Which operators carry a lower bound: 7 electrons in 5 orbitals of the radical [SiH3]C[S] with its C–S bond stretched to 2.40 Å

The radical CH₅SSi (SMILES [SiH3]C[S]), with its C–S bond stretched from 1.78 to 2.40 Å. Its heavy atoms lie in the xy plane. We keep 7 electrons in 5 atom-centred combinations of ROHF/6-31G orbitals of the doublet, and freeze the other 34. They are 1 = s(S), 2 = sp(C→S), 3 = p(S→C), 4 = pz(S), 5 = p(S).

Let a_p and b_p remove an up and a down electron from orbital p, and E_pq = a_p†a_q + b_p†b_q. Then H = Σ h_pq E_pq + ½ Σ (pq|rs) (E_pq E_rs − δ_qr E_ps) is defined by these rounded integrals, with h_pq = h_qp and (pq|rs) = (qp|rs) = (rs|pq). Any others are set to zero. That can drop small repulsion integrals. With that and the rounding, this H is only a model of the active space. Energies are in millihartree.
h11 = −3289, h22 = −1845, h33 = −2819, h44 = −2743, h55 = −2763, h12 = −63, h13 = −171, h23 = −122, h25 = −2, h35 = −4
(11|11) = 536, (11|22) = 225, (11|33) = 465, (11|44) = 469, (11|55) = 475, (22|22) = 645, (22|33) = 290, (22|44) = 232, (22|55) = 233, (33|33) = 497, (33|44) = 423, (33|55) = 427, (44|44) = 466, (44|55) = 418, (55|55) = 475
(12|12) = 2, (13|13) = 89, (14|14) = 100, (15|15) = 102, (23|23) = 8, (34|34) = 30, (35|35) = 30, (45|45) = 26
(11|12) = 6, (11|13) = −24, (11|23) = −9, (22|12) = −16, (22|13) = 50, (22|23) = −7, (33|12) = 3, (33|13) = 42, (33|23) = 3, (44|12) = 3, (44|13) = 14, (44|23) = −3, (55|12) = 2, (55|13) = 14, (55|23) = −4
(12|13) = −7, (13|23) = 10, (14|34) = 16, (15|35) = 16

E₀ is the lowest energy of this finite-basis H for 7 electrons with total spin 1/2. ⟨H⟩ is linear in the moments γ_pq = ⟨E_pq⟩ and Γ(pq|rs) = ⟨E_pq E_rs⟩ − δ_qr γ_ps, the spin-free one- and two-electron reduced density matrices (RDMs). As H is real, we can take the state to be real, with γ_pq = γ_qp and Γ(pq|rs) = Γ(rs|pq) = Γ(qp|sr). Minimizing ⟨H⟩ over all values of the moments that meet a chosen set of necessary conditions is a semidefinite program, and gives a lower bound (the variational 2-RDM method, or bootstrap).

Our operators are the excitations E_pq, the triplet excitations M_pq = √6 b_p†a_q, the singlet pairs S_pq = b_q a_p + b_p a_q, the triplet pairs T_pq = √6 a_q a_p, the hole pairs S† and T†, and c_p = √2 a_p and c†. The square roots only clear fractions. Averaging a state over all directions of its spin leaves γ and Γ unchanged, so we always do so, for trial states too. Then γ and Γ determine the averages of our operators' products. Normal ordering gives
⟨E_pq†E_rs⟩ = δ_pr γ_qs + Γ(qp|rs)
⟨M_pq†M_rs⟩ = 3δ_pr γ_qs − Γ(qp|rs) − 2Γ(qs|rp)
⟨S_pq†S_rs⟩ = Γ(pr|qs) + Γ(ps|qr)
⟨T_pq†T_rs⟩ = Γ(pr|qs) − Γ(ps|qr)
For holes, add 2δ_pq w_rs + 2δ_rs w_pq − δ_ps w_rq − δ_rq w_ps to each Γ(pq|rs), where w = δ − γ.

The N-representability conditions that we impose are:
- Sum rules, two for the number of electrons and one for the total spin: R = Σ γ_pp − 7, R_pq = Σ_r Γ(pq|rr) − 6γ_pq and V = Σ Γ(pq|qp) + 12 are zero.
- Box bounds: 0 ≤ γ_pp ≤ 2, 0 ≤ Γ(pp|qq) ≤ 4, and any other γ is within ±1 and Γ within ±2.
- ⟨A†A⟩ ≥ 0 for each single operator A above.
- The square O†O has ⟨O†O⟩ ≥ 0 for every real combination O of the operators in a chosen basis, so that their moment matrix ⟨A†B⟩ is positive semidefinite. It has a block for each type of operator, and the constant 1 counts as type E. Complete blocks give the P (S, T), Q (S†, T†) and G (E, M) conditions.

This H is small enough to diagonalize, so we do that first. To make a trial state, we take the main kets of the exact lowest state, and optimize and round their amplitudes. This trial state, which we don't normalize, gives an upper bound. In its kets, pq creates the singlet pair a_p†b_q† + a_q†b_p†, pp creates a_p†b_p†, and a lone p creates a_p†.
ψ = 100|11 23 44 5⟩ + 74|11 33 44 5⟩ + 46|11 22 44 5⟩ + 13|11 35 44 2⟩ − 5|12 33 44 5⟩ − 4|22 33 44 5⟩ − 3|11 44 55 2⟩ − 3|11 44 55 3⟩ − 3|13 22 44 5⟩
Its energy is U ≈ −11837.781, and its correlation energy, counted from the determinant of its most occupied natural orbitals, is 35. The orbitals hold 2.00, 0.87, 1.13, 2.00 and 1.00 electrons. By the gap we mean U minus the lower bound, and by a gain or loss a rise or fall of the lower bound. We also use E₀ to judge our progress and decide when to stop.

We start with all 111 operators in the basis. The bound is then −11839.081, and the gap is 1.300. Adding the T1 and T2 conditions as well, ⟨O†O + OO†⟩ ≥ 0 for every cubic O, would leave 0.193. The question is which of our operators the bound needs, if we let the gap grow to a limit of about 6.5. Choices are made before rounding, and ties or very near ties are broken arbitrarily. Gains, losses and computed bounds follow from the rounded gaps, so a very small gain or loss shows as zero. Moments, matrix entries, weights and other diagnostics are each rounded from unrounded values, so they can disagree in the last digits, or show as zero when small. Numbers are computed in floating point unless they are called proved. Proved bounds are rounded outwards, and the windows between them come from the printed numbers, as do percentages. By the minimizer we mean the optimal moments, taken near their analytic centre if they aren't unique.

Leaving aside the smallest blocks:
block | operators | gap without it | gap with no other block
E | 26 | 1.850 | 99.2
M | 25 | 4.69 | 139.4
S | 15 | 2.389 | 1128
S† | 15 | 38.5 | 605
T | 10 | 1.300 | 1969
T† | 10 | 1.327 | 1755

The dual solution is a certificate: it writes ⟨H⟩ as the bound plus nonnegative terms, such as weighted squares. A term's slack is its value in ψ, so the slacks add up to the gap and show where the bound, or ψ, falls short. In a tight certificate, an operator's square can therefore have a large weight only if the operator nearly annihilates ψ. A certificate's split into squares isn't unique, so squares that we quote in different places can come from different splits.

These are some of the certificate's main squares:
weight | operator | slack
91 | E13 + 0.81 E22 + 0.4 E33 − 1.81 + … | 0.04
71 | S22 − 0.31 S33 − 0.25 S23 − 0.16 S12 + … | 0.20
57 | M11 − 0.46 M13 + 0.31 M23 + 0.25 M33 + … | 0.16
48 | M12 − 0.38 M13 + 0.33 M32 − 0.25 M33 + … | 0.09
26 | M32 − 0.85 M23 − 0.76 M33 + 0.43 M22 + … | 0.53
15 | S22† + 0.66 S12† − 0.64 S33† + 0.5 S23† + … | 0.01
The sum E22 + E33 counts the electrons in sp(C→S) and p(S→C) together, and that number fluctuates much less than its parts: its variance is 0.0059 in ψ, against 0.28 for E22 alone.
To see why S22 and S23 go together, note that S22|11 22 44 5⟩ = S23|11 23 44 5⟩. These kets have amplitudes 46 and 100 in ψ, so they cancel in S22 − 0.46 S23. Its square averages to 0.010 in ψ, against 0.34 for S22 alone.
The operator M23 + 1.2 M33 puts an electron into the bonding combination of sp(C→S) and p(S→C), φ2 + 1.2φ3 (where φ_p is orbital p), which already holds 1.89 electrons. So its square averages to only 0.43 in ψ, against 1.3 for M23 alone.

We first remove the whole of blocks T, T†, c and c†, which leaves a gap of 1.327. We then try removing each operator in turn, and drop E14, E15, E24, E25, E34, E35, E41, E44, E54, M14, M24, M34, M41, M42, M45, M54, S14, S15, S24, S25, S34, S35, S45 and S45†, which add little. That leaves a gap of 1.359. From here we remove one operator at a time. Removing an operator is like adding an infinite ε to its diagonal entry in the moment matrix. As ε grows, the bound falls at the rate Z, the operator's diagonal entry in the certificate's Gram matrix. But Z shrinks as other operators take over, at first over the range r = −Z/(dZ/dε). So Zr is a rough guide to the loss. It is usually too low, and far too low if the others can't take over fully. One extra solve gives Z and r for every operator, from the interior-point solver's Hessian on the central path at a barrier weight of gap/200. The first time, we try every removal by solving again. After that we try the four with the least Zr, five at random, and those that lost least when last tried. We take the one that loses least, and the tables show it with a random sample of the others that we tried.

Next we remove these, with the gap after each: M43 → 1.359; E51 → 1.364.

With 55 operators left, the gap is 1.364. We try 9 removals, and show 6.
operator | Z | r | Zr | loss
E21 | 0.95 | 0.088 | 0.084 | 0.135
E53 | 1.5 | 0.091 | 0.14 | 0.227
M12 | 58 | 0.0060 | 0.35 | 0.653
M15 | 1.4 | 0.0074 | 0.010 | 0.017
M35 | 0.080 | 0.19 | 0.015 | 0.078
S23 | 5.5 | 0.092 | 0.51 | 0.696
We remove M15, which moves an electron from p(S) to s(S) and flips its spin.
The new minimizer has Γ(14|45) = 0.029 (0.000 in ψ; coefficient 0 in ⟨H⟩), Γ(11|55) = 2.027 (1.997 in ψ), γ44 = 1.985 (2.000 in ψ), γ55 = 1.016, Γ(15|44) = −0.006, Γ(15|51) = −1.015 and Γ(44|44) = 1.972. For O = M15 + 0.8 M44,
⟨O†O⟩ = [3γ55 − 2Γ(11|55) − Γ(15|51)] + 0.64[3γ44 − 3Γ(44|44)] − 1.6[2Γ(14|45) + Γ(15|44)] = 0.009 + 0.025 − 0.083 = −0.049, against 0.0059 in ψ.

Next we remove these, with the gap after each: M51 → 1.397; E42 → 1.432; E45 → 1.456; E43 → 1.456.

With 50 operators left, the gap is 1.456. We try 10 removals, and show 8.
operator | Z | r | Zr | loss
1 | 374 | 0.00055 | 0.21 | 0.316
E11 | 7.4 | 0.0034 | 0.025 | 0.058
E12 | 14 | 0.0014 | 0.020 | 0.064
E22 | 89 | 0.0058 | 0.52 | 2.40
M25 | 0.065 | 0.23 | 0.015 | 0.048
M52 | 0.12 | 0.39 | 0.047 | 0.331
S11 | 0.014 | 2.2 | 0.031 | 0.043
S12† | 29 | 0.0015 | 0.044 | 0.285
We remove S11, which takes a singlet pair from s(S).

Next we remove M25, which leaves a gap of 1.547.

With 48 operators left, the gap is 1.547. We try 9 removals, and show 6.
operator | Z | r | Zr | loss
E12 | 13 | 0.0014 | 0.018 | 0.047
E31 | 0.63 | 0.068 | 0.043 | 0.058
M13 | 17 | 0.0024 | 0.041 | 0.059
M35 | 0.015 | 1.5 | 0.023 | 0.275
S12† | 32 | 0.0015 | 0.048 | 0.289
S35† | 4.5 | 0.069 | 0.31 | 1.55
We remove E12, which moves an electron from sp(C→S) to s(S).

Next we remove E31, which leaves a gap of 1.641.

With 46 operators left, the gap is 1.641. We try 12 removals, and show 8.
operator | Z | r | Zr | loss
E11 | 13 | 0.0066 | 0.086 | 0.180
E23 | 0.80 | 0.063 | 0.050 | 0.096
M13 | 20 | 0.0035 | 0.070 | 0.114
M21 | 0.72 | 0.18 | 0.13 | 0.150
M35 | 0.016 | 1.3 | 0.021 | 0.271
S12 | 1.9 | 0.12 | 0.23 | 0.435
S44 | 0.027 | 2.9 | 0.078 | 0.136
S14† | 61 | 0.0015 | 0.092 | 0.886
We remove E23, which moves an electron from p(S→C) to sp(C→S). That makes S22† matter more: its loss rises from 0.924 to 1.88.

Next we remove these, with the gap after each: M13 → 1.853; S44 → 1.986.

With 43 operators left, the gap is 1.986. We try 8 removals, and show 7.
operator | Z | r | Zr | loss
E11 | 8.6 | 0.0070 | 0.060 | 0.111
E22 | 52 | 0.016 | 0.83 | 22.69
M21 | 0.32 | 0.20 | 0.064 | 0.113
M35 | 0.016 | 1.7 | 0.027 | 0.195
M53 | 0.12 | 0.72 | 0.086 | 0.328
S13 | 0.59 | 0.16 | 0.094 | 0.165
S33 | 4.5 | 0.072 | 0.32 | 0.493
We remove E11, which counts the electrons in s(S).

With 42 operators left, the gap is 2.097. We try 9 removals, and show 6.
operator | Z | r | Zr | loss
E13 | 139 | 0.012 | 1.7 | 22.10
M21 | 0.26 | 0.20 | 0.052 | 0.090
M53 | 0.11 | 0.69 | 0.076 | 0.327
M55 | 0.84 | 4.4 | 3.7 | 3.83
S12 | 1.6 | 0.14 | 0.22 | 0.394
S55† | 25 | 0.0041 | 0.10 | 292.7
We remove M21, which moves an electron from s(S) to sp(C→S) and flips its spin. That makes the constant matter more: its loss rises from 13.29 to 29.2.
The new minimizer has γ15 = 0.49 (0.00 in ψ; coefficient 0 in ⟨H⟩) and Γ(13|51) = −0.09 (−0.02 in ψ; coefficient 0 in ⟨H⟩). For A = M11, B = M31, C = M21 and D = M35,
⟨A†A⟩ = 3γ11 − 3Γ(11|11) = 0.0074
⟨A†B⟩ = −3Γ(11|13) = −0.078, ⟨B†B⟩ = 3γ11 − 2Γ(11|33) − Γ(13|31) = 2.61
⟨A†C⟩ = −3Γ(11|12) = 0.011, ⟨B†C⟩ = −2Γ(11|23) − Γ(12|31) = −2.619, ⟨C†C⟩ = 3γ11 − 2Γ(11|22) − Γ(12|21) = 3.36
⟨A†D⟩ = −Γ(11|35) − 2Γ(13|51) = 0.021, ⟨B†D⟩ = 3γ15 − Γ(13|35) − 2Γ(15|33) = 0.49, ⟨C†D⟩ = −Γ(12|35) − 2Γ(15|32) = 0.02, ⟨D†D⟩ = 3γ55 − 2Γ(33|55) − Γ(35|53) = 1.59
So O = A + 0.2B + 0.14C − 0.07D has ⟨O†O⟩ = −0.0064, against 0.012 in ψ.

Next we remove these, with the gap after each: M35 → 2.330; S13 → 2.493.

With 39 operators left, the gap is 2.493. We try 11 removals, and show 8.
operator | Z | r | Zr | loss
E13 | 149 | 0.024 | 3.6 | 88.5
E21 | 0.35 | 0.72 | 0.25 | 0.51
E55 | 1.4 | 0.32 | 0.45 | 0.79
M53 | 0.075 | 0.80 | 0.060 | 0.224
S55 | 0.055 | 1.5 | 0.083 | 0.179
S14† | 54 | 0.0018 | 0.10 | 36.7
S22† | 43 | 0.14 | 6.0 | 43.7
S23† | 16 | 0.10 | 1.6 | 9.96
We remove S55, which takes a singlet pair from p(S).
The new minimizer has Γ(25|25) = −0.034 (0.000 in ψ; coefficient 0 in ⟨H⟩), Γ(25|35) = 0.044 (0.00 in ψ; coefficient 0 in ⟨H⟩), Γ(22|22) = 0.169, Γ(22|23) = 0.338, Γ(22|33) = 0.71, Γ(23|32) = 0.68 and Γ(55|55) = 0.08. For O = S22 + 0.6 S55 − 0.5 S23,
⟨O†O⟩ = 2Γ(22|22) + 0.72Γ(55|55) + 0.25[Γ(22|33) + Γ(23|32)] + 2.4Γ(25|25) − 2Γ(22|23) − 1.2Γ(25|35) = 0.338 + 0.058 + 0.348 − 0.082 − 0.676 − 0.053 = −0.067, against 0.010 in ψ.

With 38 operators left, the gap is 2.672. We try 9 removals, and show 5.
operator | Z | r | Zr | loss
M33 | 18 | 0.22 | 4.0 | 2.96
M53 | 0.075 | 0.79 | 0.059 | 0.206
S14† | 54 | 0.0018 | 0.10 | 36.6
S22† | 43 | 0.15 | 6.5 | 43.5
S25† | 2.0 | 0.32 | 0.64 | 1.54
We remove M53, which moves an electron from p(S→C) to p(S) and flips its spin.
The new minimizer has Γ(24|45) = −0.15 (−0.02 in ψ; coefficient 0 in ⟨H⟩). For A = M44, B = M52 and C = M53,
⟨A†A⟩ = 3γ44 − 3Γ(44|44) = 0.10
⟨A†B⟩ = −2Γ(24|45) − Γ(25|44) = 0.30, ⟨B†B⟩ = 3γ22 − 2Γ(22|55) − Γ(25|52) = 1.09
⟨A†C⟩ = −2Γ(34|45) − Γ(35|44) = −0.11, ⟨B†C⟩ = 3γ23 − 2Γ(23|55) − Γ(25|53) = 1.19, ⟨C†C⟩ = 3γ33 − 2Γ(33|55) − Γ(35|53) = 1.84
So O = A − 0.7B + 0.5C has ⟨O†O⟩ = −0.27, against 0.11 in ψ.

With 37 operators left, the gap is 2.878. We try 10 removals, and show 8.
operator | Z | r | Zr | loss
E21 | 0.33 | 0.72 | 0.24 | 0.46
E33 | 7.6 | 0.024 | 0.18 | 0.58
E52 | 0.51 | 0.23 | 0.12 | 0.13
M11 | 46 | 0.021 | 1.0 | 3.27
M23 | 18 | 0.21 | 3.8 | 1.95
M32 | 39 | 0.26 | 10 | 16.94
S12 | 0.41 | 0.60 | 0.25 | 0.40
S33 | 3.1 | 0.085 | 0.26 | 0.35
We remove E52, which moves an electron from sp(C→S) to p(S).
The new minimizer has Γ(35|55) = 0.16 (0.02 in ψ; coefficient 0 in ⟨H⟩) and γ35 = 0.16 (0.02 in ψ; coefficient −8 in ⟨H⟩, counting every term with this moment). For A = E53, B = E52, C = E55 and D = E33,
⟨A†A⟩ = γ33 + Γ(35|53) = 0.31
⟨A†B⟩ = γ23 + Γ(25|53) = 0.44, ⟨B†B⟩ = γ22 + Γ(25|52) = 0.56
⟨A†C⟩ = γ35 + Γ(35|55) = 0.31, ⟨B†C⟩ = γ25 + Γ(25|55) = 0.00, ⟨C†C⟩ = γ55 + Γ(55|55) = 1.28
⟨A†D⟩ = Γ(33|35) = 0.18, ⟨B†D⟩ = Γ(25|33) = 0.14, ⟨C†D⟩ = Γ(33|55) = 1.24, ⟨D†D⟩ = γ33 + Γ(33|33) = 1.55
So O = A − 0.7B − 0.5C + 0.4D has ⟨O†O⟩ = −0.20, against 0.11 in ψ.

With 36 operators left, the gap is 3.01. We try 8 removals.
operator | Z | r | Zr | loss
E21 | 0.34 | 0.72 | 0.24 | 0.49
E22 | 39 | 0.061 | 2.4 | 83.2
E33 | 6.5 | 0.031 | 0.20 | 0.58
E55 | 2.2 | 0.34 | 0.75 | 1.56
M44 | 1.1 | 3.4 | 3.7 | 7.11
S12 | 0.43 | 0.60 | 0.26 | 0.44
S22 | 68 | 0.42 | 29 | 31.2
S33 | 3.0 | 0.081 | 0.24 | 0.32
We remove S33, which takes a singlet pair from p(S→C). That makes S23 matter more: its loss rises from 15.07 to 31.3.
The new minimizer has Γ(33|33) = 0.415 (0.436 in ψ), Γ(22|22) = 0.1671 and Γ(23|23) = 0.2694. For O = S22 − 0.6 S33,
⟨O†O⟩ = 2Γ(22|22) + 0.72Γ(33|33) − 2.4Γ(23|23) = 0.3342 + 0.2988 − 0.6466 = −0.0136, against 0.0095 in ψ.

Next we remove E33, which leaves a gap of 3.70.

With 34 operators left, the gap is 3.70. We try 11 removals, and show 6.
operator | Z | r | Zr | loss
E21 | 0.37 | 0.73 | 0.27 | 0.48
M12 | 63 | 0.037 | 2.3 | 31.7
S12 | 0.40 | 0.71 | 0.28 | 0.47
S23 | 15 | 1.1 | 17 | 34.5
S11† | 117 | 0.043 | 5.0 | 586
S24† | 2.5 | 0.36 | 0.90 | 3.01
We remove S12, which takes a singlet pair from s(S) and sp(C→S). That makes M22 matter more: its loss rises from 20.17 to 48.2.
The new minimizer has Γ(22|22) = 0.161 (0.169 in ψ) and Γ(12|22) = 0.037 (0.024 in ψ; coefficient −32 in ⟨H⟩). For A = S22, B = S23 and C = S12,
⟨A†A⟩ = 2Γ(22|22) = 0.321
⟨A†B⟩ = 2Γ(22|23) = 0.667, ⟨B†B⟩ = Γ(22|33) + Γ(23|32) = 1.384
⟨A†C⟩ = 2Γ(12|22) = 0.075, ⟨B†C⟩ = Γ(12|23) + Γ(13|22) = −0.05, ⟨C†C⟩ = Γ(11|22) + Γ(12|21) = 0.88
So O = A − 0.5B − 0.1C has ⟨O†O⟩ = −0.011, against 0.0033 in ψ.

With 33 operators left, the gap is 4.17. We try 12 removals, and show 8.
operator | Z | r | Zr | loss
E21 | 0.45 | 0.74 | 0.33 | 0.61
E53 | 1.7 | 0.74 | 1.3 | 6.19
E55 | 2.4 | 0.31 | 0.74 | 1.70
M11 | 54 | 0.046 | 2.5 | 4.96
S14† | 66 | 0.0044 | 0.29 | 35.8
S15† | 72 | 0.0050 | 0.36 | 39.0
S23† | 16 | 0.26 | 4.2 | 17.69
S35† | 8.8 | 0.22 | 1.9 | 40.9
We remove E21, which moves an electron from s(S) to sp(C→S).
The new minimizer has Γ(12|53) = 0.66 (0.00 in ψ; coefficient 0 in ⟨H⟩). For A = E53, B = E21 and C = E55,
⟨A†A⟩ = γ33 + Γ(35|53) = 0.29
⟨A†B⟩ = Γ(12|53) = 0.66, ⟨B†B⟩ = γ11 + Γ(12|21) = 1.12
⟨A†C⟩ = γ35 + Γ(35|55) = 0.38, ⟨B†C⟩ = Γ(12|55) = −0.01, ⟨C†C⟩ = γ55 + Γ(55|55) = 1.42
So O = A − 0.5B − 0.2C has ⟨O†O⟩ = −0.19, against 0.74 in ψ.

Next we remove M31, which leaves a gap of 5.96.

Every removal that we try now would take the gap past our limit, so we stop. A check of all the removals shows that the cheapest, of E55, would raise it to 7.43. We end with these 31 operators, for which the bound is −11843.74 and the gap is 5.96:
Block E: 1, E13, E22, E32, E53, E55
Block M: M11, M12, M22, M23, M32, M33, M44, M52, M55
Block S: S22, S23
Block S†: all but S45†

Losses don't add. Two operators that can stand in for each other lose more together than the sum, and two that need each other lose less. We try a random 40 of the 290 pairs that share an orbital or a block. These are the three that lose most relative to the sum, the two that lose least, and two more at random:
A | B | without A | without B | without both
E22 | M32 | 167.9 | 27.1 | 228.3
E32 | S12† | 11.98 | 115.9 | 163.4
M12 | M22 | 158.7 | 87.1 | 164.6
M23 | M33 | 6.13 | 6.34 | 7.31
M23 | S22† | 6.13 | 107.9 | 128.7
M32 | M33 | 27.1 | 6.34 | 47.6
M33 | M44 | 6.34 | 6.38 | 48.0

For a proof in whole numbers, we take the conditions that we chose, and leave out operators or split blocks wherever that loses little. We then search for whole numbers near their sum-of-squares certificate for 20⟨H⟩, by lattice reduction and simulated annealing, having found nothing good enough for 4⟨H⟩ or 10⟨H⟩. Each Gram matrix Z below is given by its lower triangle. It is positive semidefinite, since in Gaussian elimination every pivot is positive, and so Σ Z_AB ⟨A†B⟩ ≥ 0.

E13: 2504
1: −2138 1855
E22: 1482 −1279 902
E32: 798 −687 487 264
E55: 0 −11 −22 −17 47
E53: 0 1 17 14 −32 30
Pivots: 2504, 30, 19, 0.73, 0.47, 2.2

M12: 1812
M11: −694 973
M32: 442 −372 742
M33: −106 447 −397 365
M23: −252 446 −264 255 248
M22: 424 −134 207 −42 −88 155
M44: 94 −111 123 −87 −69 35 29
M55: 74 −93 107 −73 −56 29 21 18
M52: 0 0 17 0 −8 14 0 2 6
Pivots: 1812, 707, 576, 13, 19, 0.04, 2.1, 0.25, 0.64

S22: 1218
S23: −586 282
Pivots: 1218, 0.07

S11†: 2150
S15†: 0 2019
S12†: −964 0 1683
S13†: −220 0 8 994
S44†: 500 0 0 160 932
S55†: 510 0 0 160 130 896
S22†: 10 0 493 −378 0 0 875
S33†: 445 0 −299 440 150 150 −356 387
S23†: −70 0 442 −12 0 0 508 −126 366
S35†: 0 320 0 0 0 16 −12 0 0 208
S25†: 0 148 0 0 0 3 21 −7 17 102 52
Pivots: 2150, 2019, 1251, 965, 722, 669, 556, 0.66, 0.83, 26, 0.27

S14†: 1926
S34†: 320 182
S24†: 188 108 70
Pivots: 1926, 129, 5.9

Single squares, with |O|² = O†O: 1579|S45†|² + 1045|T45†|² + 421|T15†|² + 440|T14†|² + 437|T12†|²
Sum rules: −25919 R + 3944 R11 − 68 R12 − 80 R13 + 1792 R22 − 228 R23 + 5256 R33 + 2848 R44 + 2930 R55 + 35 V
Subtract the averages of all these from 20⟨H⟩. For example, these coefficients of 20⟨H⟩ split as follows:
γ23: −4880 = −1374 (E) − 2910 (M) − 1964 (S†) + 1368 (sum rules)
Γ(11|23): −360 = −148 (M) + 16 (S†) − 228 (sum rules)
Γ(13|31): 1780 = 2504 (E) − 1788 (M) + 994 (S†) + 70 (sum rules)
Γ(14|41): 2000 = 444 (M) − 440 (single squares) + 1926 (S†) + 70 (sum rules)
Γ(15|51): 2040 = 372 (M) − 421 (single squares) + 2019 (S†) + 70 (sum rules)
Γ(34|43): 600 = 348 (M) + 182 (S†) + 70 (sum rules)
The remainder is −236884 + 4γ25, which by the box bounds is at least −236888.
So E₀ ≥ −236888/20. The computed bound was −11843.74, so this shorter proof gives up 0.66.

With the trial state, we have proved −11844.40 ≤ E₀ ≤ −11837.78, a window of 6.62, or 19% of ψ's correlation energy. Our earlier diagonalization gave E₀ ≈ −11837.91, so the lower bound is off by 6.49 and the upper by 0.13.